Finite-size gap criteria for a qutrit chain with a matrix-product ground state

On an infinite chain with the states |0⟩, |1⟩, |2⟩, Ω has amplitudes ⋯A(s₁)A(s₂)⋯, where
A(0) = [[1,1], [−1,0]]
A(1) = [[1,−1], [−1,1]]
A(2) = [[1,1], [1,1]]
In H = Σhᵢ, each h projects 2 adjacent sites on the kernel of their density matrix in Ω. Bound the bulk gap Δ.

All bounds are rounded outwards (lower ones down, upper ones up). The percentage width comes from the printed bounds, as does the factor after “at least”, which is rounded down.

The entries of A(s₁)A(s₂) give the 2-site states that occur in Ω:
(1,1): 2|02⟩ + 2|10⟩ + 2|11⟩ + 2|22⟩
(1,2): |00⟩ + 2|02⟩ + |10⟩ − 2|11⟩ + |20⟩ + 2|22⟩
(2,1): −|00⟩ − |01⟩ − |02⟩ − 2|10⟩ − 2|11⟩ + 2|22⟩
(2,2): −|00⟩ + |01⟩ − |02⟩ − |10⟩ + 2|11⟩ + |20⟩ + 2|22⟩
They span 4 of 9 dimensions. Products of length 2 span all 2×2 matrices and 3 sites have exactly 4 zero-energy states. So on any longer stretch those differ only by their end indices, and Ω is the infinite chain's only one. The range of h is the orthogonal complement, spanned by these orthogonal vectors (squared norms in brackets):
φ₁ = |12⟩ (1)
φ₂ = |21⟩ (1)
φ₃ = |01⟩ + |02⟩ − |10⟩ − |20⟩ (4); φ₄ = 2|01⟩ − 2|02⟩ + 2|10⟩ − |11⟩ − 2|20⟩ + |22⟩ (18); φ₅ = 4|00⟩ − |01⟩ − |02⟩ − |10⟩ + |11⟩ − |20⟩ + |22⟩ (22)

H² is H plus anticommutators, and only those of overlapping terms can be negative. Projectors obey {h₁,h₂} ≥ −c(h₁ + h₂), where c² is the largest eigenvalue x < 1 of h₁h₂. Its distinct blocks with such an x above 0:
On the 25 states connected to |000⟩ h₁ and h₂ have ranks 13 and 13; x = 0.568
So c ≤ 0.754: H² ≥ (1 − 2c)H has coefficient −0.508 and fails.

Finite-size criteria. Let εₘ be the least nonzero level of m consecutive terms. Here ε₅ ≥ 0.1254, so for weights wⱼ the translates of (Σwⱼhⱼ)² sum to at least ε₅(Σwⱼ)²H/5, by Cauchy–Schwarz. That sum counts the products of terms n apart with weight qₙ = Σwⱼwⱼ₊ₙ. Compared with q₁H², it lacks only products of commuting terms, which are ≥ 0, and h² = h bounds its excess.
Knabe's flat weights: w = (1, 1, 1, 1, 1), q = (5, 4, 3, 2, 1), so 4H² + H ≥ (5²/5)·0.1254H, which is empty unless ε₅ > 1/5.
Gosset and Mozgunov's j(m + 1 − j): w = (5, 8, 9, 8, 5), q = (259, 224, 154, 80, 25), so 224H² + 35H ≥ (35²/5)·0.1254H, which is empty unless ε₅ > 1/7.

The transfer map E(X) = ΣA(s)XA(s)ᵀ is [[3,1,1,3], [−1,2,1,0], [−1,1,2,0], [3,0,0,2]] on X₁₁,X₁₂,X₂₁,X₂₂. From (x − 1)(x − 5)(x² − 3x − 1) = 0 its top eigenvalue is λ = 5, with left eigenvector L = [[2,1], [1,2]] and right R = [[2,−1], [−1,2]]. The next in modulus is 3.30, so the correlation length is 2.41.

Upper bound. Superpose, with phases zˣ = e^(ikx), the states in which site x has B in place of A, where B(0) = 0, B(1) = e₁₂ − e₂₂, B(2) = e₂₁ + e₂₂ in matrix units eᵢⱼ. A term of H feels only the copies with B under it, and each φ with N ≠ 0 contributes:
φ | N = ⟨φ|BA + zAB⟩ | tr(N†LNR)/‖φ‖²
φ₁ | (1−z)e₁₁ + (1−z)e₁₂ + (−1+z)e₂₁ + (−1+z)e₂₂ | 8 − 8 cos k
φ₃ | (1+z)e₁₁ + ze₁₂ − e₂₁ + (−1−z)e₂₂ | 3 + (3/2) cos k
φ₄ | (−1−z)e₁₁ + (−1−3z)e₁₂ + (3+z)e₂₁ + (1+z)e₂₂ | 8/3 + (4/3) cos k
φ₅ | (1+2z)e₁₂ + (2+z)e₂₁ | 16/11 + cos k
The sum 499/33 − (25/6) cos k, over λ²tr(LR) = 150, is the energy per site: 241/3300 at k = 0. Copies 0,1,2,3 sites apart overlap by 4/15, 2/15, 19/150, 311/3750, and the Fourier sum of all overlaps is the squared norm per site, 23/18. So Δ ≤ 0.0572. The single mode Σₓe^(ikx)(Oₓ − ⟨O⟩)Ω with O = |1⟩⟨1| and k = 0 gives 0.0925. Optimizing B on 1, 2, 3, 4, 5 sites (8, 24, 72, 216, 648 parameters, 3 s) gives Δ ≤ 0.0562, 0.0548, 0.0545, 0.0544, 0.0544 at k = 0.

The lower bounds from each length follow, but no length makes a finite-size criterion positive. A semidefinite program also finds a γ for which H² − γH splits into positive m-term pieces and positive distant products, so Δ ≥ γ.
m | largest matrix | εₘ ≥ | unknowns in the program | γ | seconds
2 | 25 | 0.2461 | 8 | fails (≈ −0.50) | 0.02
3 | 79 | 0.1867 | 233 | 0.0405 | 0.2
4 | 241 | 0.1494 | 2852 | 0.0507 | 10
5 | 727 | 0.1254 | – | not run | 0.6

So 0.0507 ≤ Δ ≤ 0.0544, a width of 6.8% of the upper bound. The level ε₅ exceeds Δ by a factor of at least 2.3.

Multiplying A(2) by t and rebuilding h gives these brackets, from γ on 3 terms and B on 4 sites:
t | correlation length | Δ
1/3 | 0.680 | 0.00502 to 0.0216
1/2 | 0.676 | 0.0575 to 0.0646
1 | 2.41 | 0.0405 to 0.0544
2 | 0.727 | 0 to 0.151
3 | 0.461 | 0.0134 to 0.0855